Masses 1, 1, 1 and 10 with charges 1, 2, 3 and 1 in a 3D trap, at coupling 0.2

In the 3D continuum (ħ = 1), with no exchange symmetry imposed,
H = p₁²/2 + p₂²/2 + p₃²/2 + p₄²/20 + r₁²/2 + r₂² + 3r₃²/2 + r₄²/2 + 0.4/r₁₂ + 0.6/r₁₃ + 0.2/r₁₄ + 1.2/r₂₃ + 0.4/r₂₄ + 0.6/r₃₄.
Bound the lowest energy E.

Final and intermediate bounds are rounded outwards (lower ones down, upper ones up), with their coefficients rounded in the safe direction. Gaps come from the printed bounds.

1. No repulsion. Dropping the positive repulsion leaves independent oscillators, so E ≥ (3/2)(1 + √2 + √3 + √10/10) ≥ 6.693.

2. Tangents. By convexity in r², g/r ≥ 3g/(2d) − gr²/(2d³):
d = 1.8: 0.4/r₁₂ ≥ 0.3333 − 0.069r₁₂²/2
d = 1.7: 0.6/r₁₃ ≥ 0.5294 − 0.123r₁₃²/2
d = 1.6: 0.2/r₁₄ ≥ 0.1875 − 0.049r₁₄²/2
d = 1.6: 1.2/r₂₃ ≥ 1.125 − 0.293r₂₃²/2
d = 1.4: 0.4/r₂₄ ≥ 0.4285 − 0.146r₂₄²/2
d = 1.3: 0.6/r₃₄ ≥ 0.6923 − 0.274r₃₄²/2
The potential is then at least 3.296 + Σ Kᵢⱼrᵢ·rⱼ/2, with K = [0.759, 0.069, 0.123, 0.049; 0.069, 1.492, 0.293, 0.146; 0.123, 0.293, 2.31, 0.274; 0.049, 0.146, 0.274, 0.531].

3. A sum of squares. For symmetric B and the mass matrix M, Σ ‖(∇ⱼ + (Br)ⱼ)ψ‖²/(2mⱼ) ≥ 0 says that the kinetic energy plus r·BM⁻¹Br/2 is at least (3/2)Σ Bᵢᵢ/mᵢ. B = [0.86, 0.03, 0.05, 0.04; 0.03, 1.21, 0.11, 0.09; 0.05, 0.11, 1.51, 0.15; 0.04, 0.09, 0.15, 2.21] leaves
K − BM⁻¹B = [0.01584, 0.00104, 0.0006, −0.00444; 0.00104, 0.01409, −0.00905, −0.00049; 0.0006, −0.00905, 0.01305, 0.00245; −0.00444, −0.00049, 0.00245, 0.01039],
which is diagonally dominant, hence nonnegative. Dropping it, E ≥ 3.296 + (3/2)(0.86 + 1.21 + 1.51 + 2.21/10) ≥ 8.997.

4. A Gaussian trial state. In exp(−r·Cr/20), ⟨pᵢ²⟩ = 0.15Cᵢᵢ, and each Cartesian component has the covariance 5C⁻¹. A component of rᵢⱼ has the variance σ² = 5(C⁻¹ᵢᵢ + C⁻¹ⱼⱼ − 2C⁻¹ᵢⱼ), and ⟨1/rᵢⱼ⟩ = √(2/π)/σ. Take C = [8, 0, 1, 0; 0, 11, 1, 1; 1, 1, 15, 2; 0, 1, 2, 20], whose leading minors are 8, 88, 1301, 25581, with C⁻¹ = [3225, 18, −219, 21; 18, 2348, −144, −103; −219, −144, 1752, −168; 21, −103, −168, 1301]/25581.
Kinetic energy: 0.075(8 + 11 + 15 + 20/10) = 2.7
Trap: (15/2)(3225 + 2·2348 + 3·1752 + 1301)/25581 ≤ 4.2448
Repulsion: √(10232.4/π)·(0.4/√5537 + 0.6/√5415 + 0.2/√4484 + 1.2/√4388 + 0.4/√3855 + 0.6/√3389) ≤ 2.9324
So E ≤ 2.7 + 4.2448 + 2.9324 ≤ 9.878.

Result: 8.997 ≤ E ≤ 9.878. The gap is 27.7% of the trial energy's rise above step 1, 3.185.

Second case. With no exchange symmetry imposed,
H = p₁²/2 + p₂²/2 + p₃²/2 + p₄²/20 + r₁²/2 + r₂² + 3r₃²/2 + r₄²/2 + 1/r₁₂ + 1.5/r₁₃ + 0.5/r₁₄ + 3/r₂₃ + 1/r₂₄ + 1.5/r₃₄.

1. No repulsion. As in the last case.

2. Tangents. By convexity in r², g/r ≥ 3g/(2d) − gr²/(2d³):
d = 2: 1/r₁₂ ≥ 0.75 − 0.125r₁₂²/2
d = 2: 1.5/r₁₃ ≥ 1.125 − 0.188r₁₃²/2
d = 2: 0.5/r₁₄ ≥ 0.375 − 0.063r₁₄²/2
d = 1.8: 3/r₂₃ ≥ 2.5 − 0.515r₂₃²/2
d = 1.7: 1/r₂₄ ≥ 0.8823 − 0.204r₂₄²/2
d = 1.6: 1.5/r₃₄ ≥ 1.4062 − 0.367r₃₄²/2
The potential is then at least 7.0385 + Σ Kᵢⱼrᵢ·rⱼ/2, with K = [0.624, 0.125, 0.188, 0.063; 0.125, 1.156, 0.515, 0.204; 0.188, 0.515, 1.93, 0.367; 0.063, 0.204, 0.367, 0.366].

3. A sum of squares. B = [0.77, 0.06, 0.08, 0.04; 0.06, 1.04, 0.21, 0.13; 0.08, 0.21, 1.36, 0.22; 0.04, 0.13, 0.22, 1.69] leaves
K − BM⁻¹B = [0.02094, −0.00092, 0.00412, 0.00004; −0.00092, 0.02501, 0.00334, −0.00177; 0.00412, 0.00334, 0.02506, 0.00012; 0.00004, −0.00177, 0.00012, 0.01349],
which is diagonally dominant, hence nonnegative. Dropping it, E ≥ 7.0385 + (3/2)(0.77 + 1.04 + 1.36 + 1.69/10) = 12.047.

4. A Gaussian trial state. Take C = [7, 1, 1, 1; 1, 10, 3, 2; 1, 3, 13, 3; 1, 2, 3, 13], whose leading minors are 7, 69, 830, 10010, with C⁻¹ = [1467, −110, −69, −80; −110, 1100, −220, −110; −69, −220, 863, −160; −80, −110, −160, 830]/10010.
Kinetic energy: 0.075(7 + 10 + 13 + 13/10) = 2.3475
Trap: (15/2)(1467 + 2·1100 + 3·863 + 830)/10010 ≤ 5.3092
Repulsion: √(4004/π)·(1/√2787 + 1.5/√2468 + 0.5/√2457 + 3/√2403 + 1/√2150 + 1.5/√2013) ≤ 6.2626
So E ≤ 2.3475 + 5.3092 + 6.2626 ≤ 13.920.

Result: 12.047 ≤ E ≤ 13.920. The gap is 25.9% of the trial energy's rise above step 1, 7.227.

Third case. With no exchange symmetry imposed,
H = p₁²/2 + p₂²/2 + p₃²/2 + p₄²/20 + r₁²/2 + r₂² + 3r₃²/2 + r₄²/2 + 2/r₁₂ + 3/r₁₃ + 1/r₁₄ + 6/r₂₃ + 2/r₂₄ + 3/r₃₄.

1. No repulsion. Dropping the positive repulsion leaves independent oscillators, so E ≥ (3/2)(1 + √2 + √3 + √10/10) ≥ 6.69.

2. Tangents. By convexity in r², g/r ≥ 3g/(2d) − gr²/(2d³):
d = 2.2004: 2/r₁₂ ≥ 1.363 − 0.188r₁₂²/2
d = 2.14: 3/r₁₃ ≥ 2.102 − 0.307r₁₃²/2
d = 2.102: 1/r₁₄ ≥ 0.713 − 0.108r₁₄²/2
d = 2.1: 6/r₂₃ ≥ 4.285 − 0.648r₂₃²/2
d = 2: 2/r₂₄ ≥ 1.5 − 0.25r₂₄²/2
d = 2: 3/r₃₄ ≥ 2.25 − 0.375r₃₄²/2
The potential is then at least 12.213 + Σ Kᵢⱼrᵢ·rⱼ/2, with K = [0.397, 0.188, 0.307, 0.108; 0.188, 0.914, 0.648, 0.25; 0.307, 0.648, 1.67, 0.375; 0.108, 0.25, 0.375, 0.267].

3. A sum of squares. B = [0.59, 0.1, 0.15, 0.08; 0.1, 0.89, 0.29, 0.17; 0.15, 0.29, 1.24, 0.23; 0.08, 0.17, 0.23, 1.28] leaves
K − BM⁻¹B = [0.01576, −0.00486, 0.00166, −0.00094; −0.00486, 0.02491, 0.01139, 0.00224; 0.00166, 0.01139, 0.02051, −0.00094; −0.00094, 0.00224, −0.00094, 0.01496],
which is diagonally dominant, hence nonnegative. Dropping it, E ≥ 12.213 + (3/2)(0.59 + 0.89 + 1.24 + 1.28/10) ≥ 16.48.

4. A Gaussian trial state. Take C = [6, 1, 2, 1; 1, 8, 4, 2; 2, 4, 11, 3; 1, 2, 3, 11], whose leading minors are 6, 47, 405, 4060, with C⁻¹ = [724, −26, −114, −30; −26, 629, −209, −55; −114, −209, 489, −85; −30, −55, −85, 405]/4060.
Kinetic energy: 0.075(6 + 8 + 11 + 11/10) ≤ 1.958
Trap: (15/2)(724 + 2·629 + 3·489 + 405)/4060 ≤ 7.120
Repulsion: √(1624/π)·(2/√1405 + 3/√1441 + 1/√1189 + 6/√1536 + 2/√1144 + 3/√1064) ≤ 10.586
So E ≤ 1.958 + 7.120 + 10.586 ≤ 19.67.

Result: 16.48 ≤ E ≤ 19.67. The gap is 24.6% of the trial energy's rise above step 1, 12.98.